Testing the textbook uncertainty estimate for a Coulomb-plus-linear potential in three dimensions

(a) A particle in three dimensions has H = −∇² + V with V = 4r − 10/r (ħ²/2m = 1). E₀ is its lowest energy. The kinetic energy here is at least (9/4)/⟨r²⟩. Let C be the minimum over s > 0 of F = 9/(4s²) + V(s). Prove or refute the claim E₀ ≥ C.
(b) E₀ is its lowest energy with angular momentum ℓ = 1. The kinetic energy here is at least (25/4)/⟨r²⟩. Let C be the minimum over s > 0 of F = 25/(4s²) + V(s). The rest is as in (a).
(c) E₀ is its lowest energy with angular momentum ℓ = 3. The kinetic energy here is at least (81/4)/⟨r²⟩. Let C be the minimum over s > 0 of F = 81/(4s²) + V(s). The rest is as in (a).

Bounds, including those on C, are rounded outwards (lower ones down, upper ones up). Gaps and percentages come from the rounded numbers as printed.

(a) The ground state has no node, so work among radial states. Here ∇²ψ = ψ″ + 2ψ′/r, with weight r².

Jensen's inequality would settle it if V were convex in r², but 4r and −10/r are concave in it. Here F = 4s − 10/s + 9/(4s²), and
  s²(F + 19/2) = 4s³ + 19s²/2 − 10s + 9/4 = (s − 5/12)²(4s + 77/6) + 19/864 ≥ 0
while F(2/5) = 8/5 − 25 + 225/16 = −747/80 < −9.33. So C is at most that, and at least −19/2 = −9.5.

The state ψ = e^(−ar) has ⟨rⁿ⁺¹⟩/⟨rⁿ⟩ = (n + 3)/(2a), and kinetic energy a². So ⟨H⟩ = a² + 6/a − 10a, which has a minimum near a = 5.11, and a = 5 gives E₀ ≤ 25 + 6/5 − 50 = −119/5 = −23.8. That is less than C, so the claim is false.

A valid lower bound. For real W(r), integrating ‖ψ′ + Wψ‖² by parts gives H = A†A + U, with A = d/dr + W and U = V + div W − W², where div W = W′ + 2W/r (it is enough to treat ψ that vanish near r = 0). As A†A ≥ 0, E₀ ≥ inf U, and a number lies under U if the difference can be written with no negative term. With W = a, U = 4r − a² + (2a − 10)/r, and inf U is largest near a = 5.08. For W = 41/8,
  div W = 41/(4r) and W² = 1681/64
  U = 4r − 1681/64 + 1/(4r)
  r(U + 1553/64) = 4r² − 2r + 1/4 = 4(r − 1/4)² ≥ 0
so E₀ ≥ −1553/64 > −24.27.

So −24.27 ≤ E₀ ≤ −23.80, a gap of 1.8% of the kinetic energy (26.1). Numerically (uncertified) E₀ ≈ −23.818. On the same scale the lower bound misses it by 1.7%, and the upper by 0.069%. C ≈ −9.374 lies above the numerical E₀ by 55% of that scale.

(b) Writing ψ = rYf(r), with Y a spherical harmonic, makes f a radial function in 5 dimensions, with ∇²f = f″ + 4f′/r and weight r⁴.

Jensen's inequality would settle it if V were convex in r², but 4r and −10/r are concave in it. Here F = 4s − 10/s + 25/(4s²), and
  s²(F − 4/25) = 4s³ − 4s²/25 − 10s + 25/4 = 4s(s − 1)² + (196/25)(s − 25/28)² ≥ 0
while F(1) = 4 − 10 + 25/4 = 1/4 = 0.25. So C is at most that, and at least 4/25 = 0.16.

The state f = e^(−ar) has ⟨rⁿ⁺¹⟩/⟨rⁿ⟩ = (n + 5)/(2a), and kinetic energy a². So ⟨H⟩ = a² + 10/a − 5a, which has a minimum near a = 3.04, and a = 3 gives E₀ ≤ 9 + 10/3 − 15 = −8/3 < −2.666. That is less than C, so the claim is false.

A valid lower bound. For real W(r), integrating ‖f′ + Wf‖² by parts gives H = A†A + U, with A = d/dr + W and U = V + div W − W², where div W = W′ + 4W/r (it is enough to treat f that vanish near r = 0). With W = a, U = 4r − a² + (4a − 10)/r, and inf U is largest near a = 2.96. For W = 3,
  div W = 12/r and W² = 9
  U = 4r − 9 + 2/r
  r(U + 17/5) = 4r² − 28r/5 + 2 = 4(r − 7/10)² + 1/25 ≥ 0
so E₀ ≥ −17/5 = −3.4.

So −3.400 ≤ E₀ ≤ −2.666, a gap of 8.0% of the kinetic energy (9.16). Numerically (uncertified) E₀ ≈ −2.7165. On the same scale the lower bound misses it by 7.5%, and the upper by 0.55%. C ≈ 0.1936 lies above the numerical E₀ by 32% of that scale.

(c) Writing ψ = r³Yf(r), with Y a spherical harmonic, makes f a radial function in 9 dimensions, with ∇²f = f″ + 8f′/r and weight r⁸.

Jensen's inequality would settle it if V were convex in r², but 4r and −10/r are concave in it. Here F = 4s − 10/s + 81/(4s²), and
  s²(F − 63/8) = 4s³ − 63s²/8 − 10s + 81/4 = 4s(s − 7/4)² + (49/8)(s − 89/49)² + 17/392 ≥ 0
while F(5/3) = 20/3 − 6 + 729/100 = 2387/300 < 7.96. So C is at most that, and at least 63/8 > 7.87.

Take f = φ = r² e^(−4r), so that f′/φ = 2/r − 4. Averaging over the normalized φ², ⟨rⁿ⁺¹⟩/⟨rⁿ⟩ = (n + 13)/8, so ⟨1/r²⟩ = 16/33, ⟨1/r⟩ = 2/3 and ⟨r⟩ = 13/8. Then
  kinetic = ⟨16 − 16/r + 4/r²⟩ = 16 − 32/3 + 64/33 = 80/11
  potential = ⟨4r − 10/r⟩ = 13/2 − 20/3 = −1/6
and E₀ ≤ 80/11 − 1/6 = 469/66 < 7.11. That is less than C, so the claim is false.

A valid lower bound. For real W(r), integrating ‖f′ + Wf‖² by parts gives H = A†A + U, with A = d/dr + W and U = V + div W − W², where div W = W′ + 8W/r (it is enough to treat f that vanish near r = 0). With W = a, U = 4r − a² + (8a − 10)/r, and inf U is largest near a = 2.51. For W = 5/2,
  div W = 20/r and W² = 25/4
  U = 4r − 25/4 + 10/r
  r(U − 51/8) = 4r² − 101r/8 + 10 = 4(r − 101/64)² + 39/1024 ≥ 0
so E₀ ≥ 51/8 > 6.37.

So 6.37 ≤ E₀ ≤ 7.11, a gap of 11% of the kinetic energy (6.60). Numerically (uncertified) E₀ ≈ 7.051. On the same scale the lower bound misses it by 10%, and the upper by 0.89%. C ≈ 7.893 lies above the numerical E₀ by 13% of that scale.